Bounds on the spin states of a linear bridge between formally t₂g² and t₂g⁴ ions

The cluster has eight orbitals and 10 electrons, with model parameters in eV:
- ion A: orbitals xz, yz and xy at ε = −1, with yz raised by 1; U = 3, J = 0.5
- ligand L: orbitals x and y at ε = −8; U = 4, J = 0.8
- ion B: orbitals xz, yz and xy at ε = −5.5; U = 3, J = 0.5
Each atom has Σ εᵢnᵢ + U Σ nᵢ↑nᵢ↓, plus Kanamori's (U − 5J/2)nᵢnⱼ − 2J Sᵢ·Sⱼ + J(c†ᵢ↑c†ᵢ↓cⱼ↓cⱼ↑ + h.c.) for each pair of its orbitals. The hopping −t Σσ (c†ᵢσ cⱼσ + h.c.) has t = 0.5 for A(xz)–L(x), A(yz)–L(y), B(xz)–L(x) and B(yz)–L(y).

E(S) is this finite model's lowest energy with total spin S, measured from −27 eV, the rounded minimum without hopping. Which spin is lowest, and how much of the Hilbert space does a proof need?

Bounds are rounded outwards (lower ones down, upper ones up, after a tiny safety margin that can shift even round values). Unless stated otherwise, differences and percentages come from the printed numbers.

Write n(s) for an atom with n electrons and spin s. The atomic multiplets used below are
- A: 1(1/2) at −1; 2(1) at −0.5 and 0.5; 2(0) at 0.5; 3(3/2) at 2.5; 3(1/2) at 3.382 and 4
- L: 2(1) at −14.4; 3(1/2) at −16; 4(0) at −16
- B: 3(1/2) at −10.5; 4(1) at −10.5; 4(0) at −9.5; 5(1/2) at −7.5

Sort the states of spin S into classes by the multiplet on each atom. If a state's parts have lengths xₖ, then ⟨H⟩ ≥ Σ fₖxₖ² − 2Σ τₖₗxₖxₗ, where fₖ is class k's atomic energy and τₖₗ, for l < k, is the norm of the hopping between two classes. So this comparison matrix's lowest eigenvalue bounds E(S) from below. H also conserves the parity of the electron count in each of {A(xz), L(x), B(xz)}, {A(yz), L(y), B(yz)}, A(xy) and B(xy), so each parity sector can have its own matrix, and E(S) is at least the least of their bounds. Numerically a lowest state lies in (even, odd, odd, even) for S = 0, 1 and 2. There the matrix has 89 classes for S = 0, 105 classes for S = 1 and 38 classes for S = 2, of which the table lists the main ones.

class | A L B | f | τ to earlier rows, S = 0 | τ to earlier rows, S = 1 | τ to earlier rows, S = 2 | x² at the bound, S = 0 | true weight
1 | 2(1) 4(0) 4(1) | 0 | – | – | – | 0.892 | 0.899
2 | 2(0) 4(0) 4(1) | 1 | no such state | – | no such state | – | –
3 | 2(1) 4(0) 4(0) | 1 | no such state | – | no such state | – | –
4 | 1(1/2) 4(0) 5(1/2) | 2.5 | – | – | no such state | 0.003 | 0.001
5 | 2(1) 3(1/2) 5(1/2) | 3 | 0.707 to 1, 0.612 to 4 | 0.707 to 1, 0.707 to 3, 0.612 to 4 | 0.707 to 1 | 0.050 | 0.047
6 | 3(3/2) 3(1/2) 4(1) | 3 | 0.577 to 1 | 0.577 to 1 | 0.577 to 1 | 0.029 | 0.029
7 | 3(3/2) 4(0) 3(1/2) | 3 | no such state | 0.433 to 6 | 0.433 to 6 | – | –
8 | 3(1/2) 3(1/2) 4(1) | 3.882 | 0.487 to 1 | 0.487 to 1, 0.487 to 2 | 0.487 to 1 | 0.014 | 0.014
9 | 2(0) 3(1/2) 5(1/2) | 4 | 0.354 to 4 | 0.707 to 2, 0.354 to 4 | no such state | 0.0001 | 0.00002
10 | 2(1) 3(1/2) 5(1/2) | 4 | 0.612 to 4 | 0.612 to 4 | – | 0.0002 | 0.00007
11 | 3(3/2) 3(1/2) 4(0) | 4 | no such state | 0.577 to 3, 0.559 to 7 | 0.559 to 7 | – | –
12 | 3(1/2) 3(1/2) 4(1) | 4.5 | 0.408 to 1 | 0.408 to 1, 0.707 to 2 | 0.408 to 1 | 0.008 | 0.007
13 | 3(3/2) 2(1) 5(1/2) | 7.6 | 0.577 to 5, 0.500 to 6, 0.577 to 10 | 0.577 to 5, 0.500 to 6, 0.577 to 10, 0.661 to 11 | 0.456 to 5, 0.500 to 6, 0.456 to 10, 0.661 to 11 | 0.0008 | 0.0005
14 | 3(1/2) 2(1) 5(1/2) | 8.482 | 0.243 to 5, 0.250 to 8, 0.421 to 9, 0.0574 to 10 | 0.487 to 5, 0.500 to 8, 0.421 to 9, 0.115 to 10 | 0.487 to 5, 0.500 to 8, 0.115 to 10 | 0.0001 | 0.00006
the rest | … | … | … | … | … | 0.003 | 0.002

With their entries unrounded, the whole matrices' lowest eigenvalues are at least −0.3730, −0.4407 and −0.3693. Next, keep all states below a cut in f. Alone they give an upper bound. Keeping their coupling to the rest, whose own block is replaced by floors from its comparison matrix, gives a lower bound. For S = 0 the cuts keep 3, 31, 239, 385 and 787 of 1176 states. The last row is a verified diagonalization, and the others took 24 s in all.

method | E(0) | E(1) | E(2)
classes by charge alone | ≥ −0.5431 | ≥ −0.5430 | ≥ −0.4314
classes by multiplet | ≥ −0.4227 | ≥ −0.5536 | ≥ −0.4333
classes by multiplet and parity | ≥ −0.3730 | ≥ −0.4407 | ≥ −0.3693
cut at 1 eV | [−0.373, 0.001] | [−0.441, 0.001] | [−0.370, 0.001]
cut at 3 eV | [−0.373, 0.001] | [−0.441, 0.001] | [−0.370, 0.001]
cut at 6 eV | [−0.3728, −0.3444] | [−0.3767, −0.3434] | [−0.3673, −0.3414]
cut at 10 eV | [−0.3655, −0.3533] | [−0.3638, −0.3532] | [−0.3594, −0.3529]
cut at 16 eV | [−0.3634, −0.3631] | [−0.3617, −0.3614] | [−0.3581, −0.3579]
all states | [−0.36330, −0.36329] | [−0.36159, −0.36158] | [−0.35806, −0.35805]

For S = 0 the multiplet bound in the sector shown misses the last row's upper end by 0.00971 eV, or 2.7% of |E(0)|, which measures the gain from hopping. Making the true state's couplings between classes all negative accounts for 11% of the unrounded slack; that part is interference around loops of classes. Finer classes needn't help: for S = 1 and 2, splitting the charge classes by multiplet lowers the bound. The ground state is a singlet, as the same diagonalization puts the spins not shown at or above 1.139 eV, and the triplet is 1.70 to 1.72 meV higher. Given its upper bound, the rows down to the cut at 16 eV already exclude the other spins shown. Comparing the bounds by multiplet and parity with each other would wrongly favour S = 1. Successive intervals from S = 0 are in the ratio 1 : 2.06, where a Heisenberg coupling gives 1 : 2 and pure double exchange gives equal ones.

With every hopping scaled, the bound by multiplet and parity and a Lanczos vector give these brackets.

factor | E(0) | E(1) | E(2) | width/|E(0)|
0.25 | [−0.02360, −0.02355] | [−0.02386, −0.02354] | [−0.02359, −0.02353] | 0.21%
0.5 | [−0.09410, −0.09347] | [−0.0983, −0.0933] | [−0.09388, −0.09311] | 0.67%
1.5 | [−0.852, −0.786] | [−1.152, −0.779] | [−0.880, −0.762] | 8.4%
2 | [−1.609, −1.340] | [−2.283, −1.324] | [−1.686, −1.275] | 20%